A one-dimensional cluster A₃B₂ with contact forces

The real line holds three bosons A of mass 1 and two bosons B of mass 3. H = Σpᵢ²/2mᵢ + Σgᵢⱼδ(xᵢ − xⱼ) over ten pairs (ħ = 1), where g(AA) = 1, g(AB) = −2 and g(BB) = 2. Is A₃B₂ stable, and where is the bottom E of its spectrum?

Decimal bounds, including those on the margin of stability, are rounded outwards (lower ones down, upper ones up). Percentages come from the printed bounds.

A pair of reduced mass μ has the cusp exp(−κ|x|), with κ = −μg: κ(AA) = −1 × 1/2 = −1/2, κ(AB) = 2 × 3/4 = 3/2 and κ(BB) = −2 × 3/2 = −3. So AB is bound at −½ × 3/2 × 2 = −3/2.

Hall–Post: the internal kinetic energy is the sum of the pairs' relative ones with weights (mᵢ + mⱼ)/9, and each weight divides that pair's energy. Dropping the AA and BB repulsion leaves E ≥ −6 × (3/2)/(4/9) = −81/4 = −20.2500.

Barta: E is at least the least Hψ/ψ of any positive ψ. The product ψ of the ten cusps cancels every δ, and decays in each gap at the rate a = Σκ of the pairs spanning it. With vᵢ = −∂ᵢ ln ψ/mᵢ, the six orderings up to reflection have
ordering | a | v | Hψ/ψ = −Σ½mv² | probability
AAABB | 2, 5, 9, 3/2 | −2, −3, −4, 5/2, 1/2 | −2 − 9/2 − 8 − 75/8 − 3/8 = −97/4 | 1/400
AABAB | 2, 5, 1/2, 3/2 | −2, −3, 3/2, −1, 1/2 | −2 − 9/2 − 27/8 − 1/2 − 3/8 = −43/4 | 9/200
AABBA | 2, 5, 1/2, 2 | −2, −3, 3/2, −1/2, 2 | −2 − 9/2 − 27/8 − 3/8 − 2 = −49/4 | 27/800
ABAAB | 2, 1/2, 1/2, 3/2 | −2, 1/2, 0, −1, 1/2 | −2 − 3/8 − 1/2 − 3/8 = −13/4 | 9/20
ABABA | 2, 1/2, 1/2, 2 | −2, 1/2, 0, −1/2, 2 | −2 − 3/8 − 3/8 − 2 = −19/4 | 27/160
BAAAB | 3/2, 1/2, 1/2, 3/2 | −1/2, 1, 0, −1, 1/2 | −3/8 − 1/2 − 1/2 − 3/8 = −7/4 | 3/10
The least value, in AAABB, proves E ≥ −97/4 = −24.2500. The probabilities go as 1/Πa, halved for ABABA and BAAAB with no separate mirror image, and averaging gives E ≤ −1199/320 ≤ −3.7468.

The v need not be a gradient. Squaring ∂ᵢ + mᵢvᵢ proves E ≥ −max Σ½mv² whenever the separation speeds of two neighbours, before and after their exchange, add up to at least −2g: −2 for AA, 4 for AB and −4 for BB. The optimum rounds to this, with v reversed and negated in mirror images.
ordering | v | Σ½mv²
AAABB | −0.5, −1.5, −2.5, 1.5, 0 | 7.75
AABAB | −1.64, −2.64, 0.02, 0.02, 1.4 | 7.7704
AABBA | −1.22, −2.22, 1.15, −0.65, 1.97 | 7.76635
ABAAB | −2.32, −0.82, 0.52, −0.48, 1.59 | 7.74235
ABABA | −2.56, −0.63, 0, 0.63, 2.56 | 7.7443
BAAAB | −1.5, 1, 0, −1, 1.5 | 7.75
In AABBA, for instance, AA has 2 × (−1) = −2, AB has 3.37 + 0.63 = 4 with ABABA, BB has 2 × (−1.8) = −3.6 and BA has 2.62 + 1.38 = 4 with AABAB. Hence E ≥ −7.7704.

For an upper bound, let the rate in a gap depend freely on the two groups that it separates: a = 2 for A–A₂B₂, 3.3 for B–A₃B, 4.6 for A₂–AB₂, 2.6 for AB–A₂B and 7.6 for B₂–A₃.
ordering | probability, rounded to sum to 1 | v | Σ½mv² | contacts Σga
AAABB | 0.0506 | −2, −2.6, −3, 43/30, 1.1 | 14.78 | 2 + 4.6 − 15.2 + 6.6 = −2
AABAB | 0.1480 | −2, −2.6, 2/3, −0.7, 1.1 | 8.107 | 2 − 9.2 − 5.2 − 6.6 = −19
AABBA | 0.2442 | −2, −2.6, 2/3, 0.2, 2 | 8.107 | 2 − 9.2 + 5.2 − 4 = −6
ABAAB | 0.2618 | −2, −0.2, 0, −0.7, 1.1 | 4.120 | −4 − 5.2 + 2.6 − 6.6 = −13.2
ABABA | 0.2160 | −2, −0.2, 0, 0.2, 2 | 4.120 | −4 − 5.2 − 5.2 − 4 = −18.4
BAAAB | 0.0794 | −1.1, 0.7, 0, −0.7, 1.1 | 4.120 | −6.6 + 2.6 + 2.6 − 6.6 = −8
The unrounded entries give E ≤ −6.2208, and sums of 3, 8 and 24 such functions, with identical particles told apart and then symmetrized, give −6.2999, −6.5461 and −6.5906 (6.5 s).

Against E ≤ −6.5906, relative gaps are 207% for Hall–Post, 268% for Barta and 18% for the unrounded v, whose bound is −7.7573 (30 ms). Dropping the AA repulsion lowers that to −10.441. Dropping the BB repulsion lowers that to −9.212. Uncertified, the optimum's multipliers (and the trial state) give probability 0.355 (0.245) to AABBA, 0.148 (0.233) to ABAAB and 0.137 (0.199) to ABABA, the trial state's three likeliest orderings, while ⟨δ⟩ is 0.66 (0.74) for AA, 1.46 (1.39) for AB and under 0.01 (0.66) for BB.

The same bound on the fragments gives thresholds of at least −5.8353 for A + A₂B₂, at least −3.9765 for AB + A₂B, at least −3.2750 for A₂ + AB₂, at least −3.1230 for B + A₃B and 0 for B₂ + A₃. So A₃B₂ is stable, by at least 0.7553, or about 11% of |E|.